The fourth gap of the optical superlattice 2.5 cos 2x + 2.5 cos 4x

An atom on the infinite line has H = −d²/dx² + V with V = 2.5 cos 2x + 2.5 cos 4x, of period π, in recoil units. Bound the gap between bands 4 and 5.

Bounds are rounded outwards (lower ones down, upper ones up). Percentages, and bounds on the gap for this V, come from the printed numbers.

V is even, so by Floquet theory gap n lies between the levels aₙ and bₙ that grow out of cos nx and sin nx. Here they are a₄ and b₄, of period π. Subdividing the period proves V ≥ v = −2.82, against −5 from the amplitudes alone.

a₄ is the third level among 1, cos 2x, cos 4x, …, where
V × 1 = 2.5 cos 2x + 2.5 cos 4x
V cos 2x = 1.25 + 1.25 cos 2x + 1.25 cos 4x + 1.25 cos 6x
V cos 4x = 1.25 + 1.25 cos 2x + 1.25 cos 6x + 1.25 cos 8x
V cos 6x = 1.25 cos 2x + 1.25 cos 4x + 1.25 cos 8x + 1.25 cos 10x
Twice the mean of f(H − E)g, for f and g up to cos 6x, is the matrix

  [−2E, 2.5, 2.5, 0]
  [2.5, 5.25 − E, 1.25, 1.25]
  [2.5, 1.25, 16 − E, 1.25]
  [0, 1.25, 1.25, 36 − E]

At E = 16.283 its pivots in Gaussian elimination (exact in sign) are −32.6, −10.8, 0.101 and −0.0572. As three are negative, min–max gives a₄ < 16.283. On the omitted waves H − E ≥ q² + v − E, where q ≥ 8 is the wave number. So the Schur complement is at least the matrix minus Σ uuᵀ/(q² + v − E), with u each wave's column of couplings. For the lower bound take E = 16.253:

omitted | u | denominator
cos 8x | (0, 0, 1.25, 1.25) | 64 − 2.82 − 16.253 = 44.927
cos 10x | (0, 0, 0, 1.25) | 100 − 2.82 − 16.253 = 80.927

The entries that change are
(3, 3): −0.253 − 1.5625/44.927 ≈ −0.28778
(3, 4): 1.25 − 1.5625/44.927 ≈ 1.21522
(4, 4): 19.747 − 1.5625/44.927 − 1.5625/80.927 ≈ 19.69291

The pivots become −32.5, −10.8, 0.0969 and 0.129. As only two are negative, a₄ ≥ 16.253.

b₄ is the second level among sin 2x, sin 4x, sin 6x, …, where
V sin 2x = −1.25 sin 2x + 1.25 sin 4x + 1.25 sin 6x
V sin 4x = 1.25 sin 2x + 1.25 sin 6x + 1.25 sin 8x
V sin 6x = 1.25 sin 2x + 1.25 sin 4x + 1.25 sin 8x + 1.25 sin 10x
V sin 8x = 1.25 sin 4x + 1.25 sin 6x + 1.25 sin 10x + 1.25 sin 12x
Up to sin 8x the matrix is

  [2.75 − E, 1.25, 1.25, 0]
  [1.25, 16 − E, 1.25, 1.25]
  [1.25, 1.25, 36 − E, 1.25]
  [0, 1.25, 1.25, 64 − E]

At E = 15.997 its pivots are −13.2, 0.121, 4.65 and −0.637. As two are negative, b₄ < 15.997. For the lower bound take E = 15.996:

omitted | u | denominator
sin 10x | (0, 0, 1.25, 1.25) | 100 − 2.82 − 15.996 = 81.184
sin 12x | (0, 0, 0, 1.25) | 144 − 2.82 − 15.996 = 125.184

The entries that change are
(3, 3): 20.004 − 1.5625/81.184 ≈ 19.98475
(3, 4): 1.25 − 1.5625/81.184 ≈ 1.23075
(4, 4): 48.004 − 1.5625/81.184 − 1.5625/125.184 ≈ 47.97227

The pivots become −13.2, 0.122, 4.76 and 0.788. As only one is negative, b₄ ≥ 15.996.

So 0.256 ≤ a₄ − b₄ ≤ 0.287. With other numbers of waves in each sector:

waves | b₄ | a₄ | uncertainty/gap | time
3 | [15.994, 16.025] | [16.23, 16.39] | 74% | 2 ms
4 | [15.99646, 15.99664] | [16.253, 16.283] | 12% | 2 ms
5 | [15.9964753, 15.9964819] | [16.25524, 16.25542] | 0.072% | 3 ms
6 | [15.99647547, 15.99647551] | [16.2552504, 16.2552569] | 0.0025% | 2 ms
7 | [15.99647547, 15.99647548] | [16.25525057, 16.25525061] | 1.9×10⁻⁵% | 2 ms

The gap therefore lies in [0.25877509, 0.25877514].

Perturbatively, a₄ − b₄ is about twice the amplitude for scattering from wave number −4 to 4. Keeping only forward steps:
−4 → −2 → 0 → 2 → 4: 1.25×1.25×1.25×1.25/(12×16×12) ≈ 0.001060
−4 → −2 → 0 → 4: 1.25×1.25×1.25/(12×16) ≈ 0.01017
−4 → −2 → 2 → 4: 1.25×1.25×1.25/(12×12) ≈ 0.01356
−4 → 0 → 2 → 4: 1.25×1.25×1.25/(16×12) ≈ 0.01017
−4 → 0 → 4: 1.25×1.25/16 ≈ 0.09766
Twice their sum is about 0.265, which is 1.02 times the true value.

Changing one amplitude:

amplitude of cos 4x | a₄ − b₄
−2.5 | [0.127, 0.128]
0 | [0.00209, 0.00210]
1.25 | [0.0836, 0.0837]
2.5 | [0.258, 0.259]
5 | [0.865, 0.866]
7.5 | [1.76, 1.77]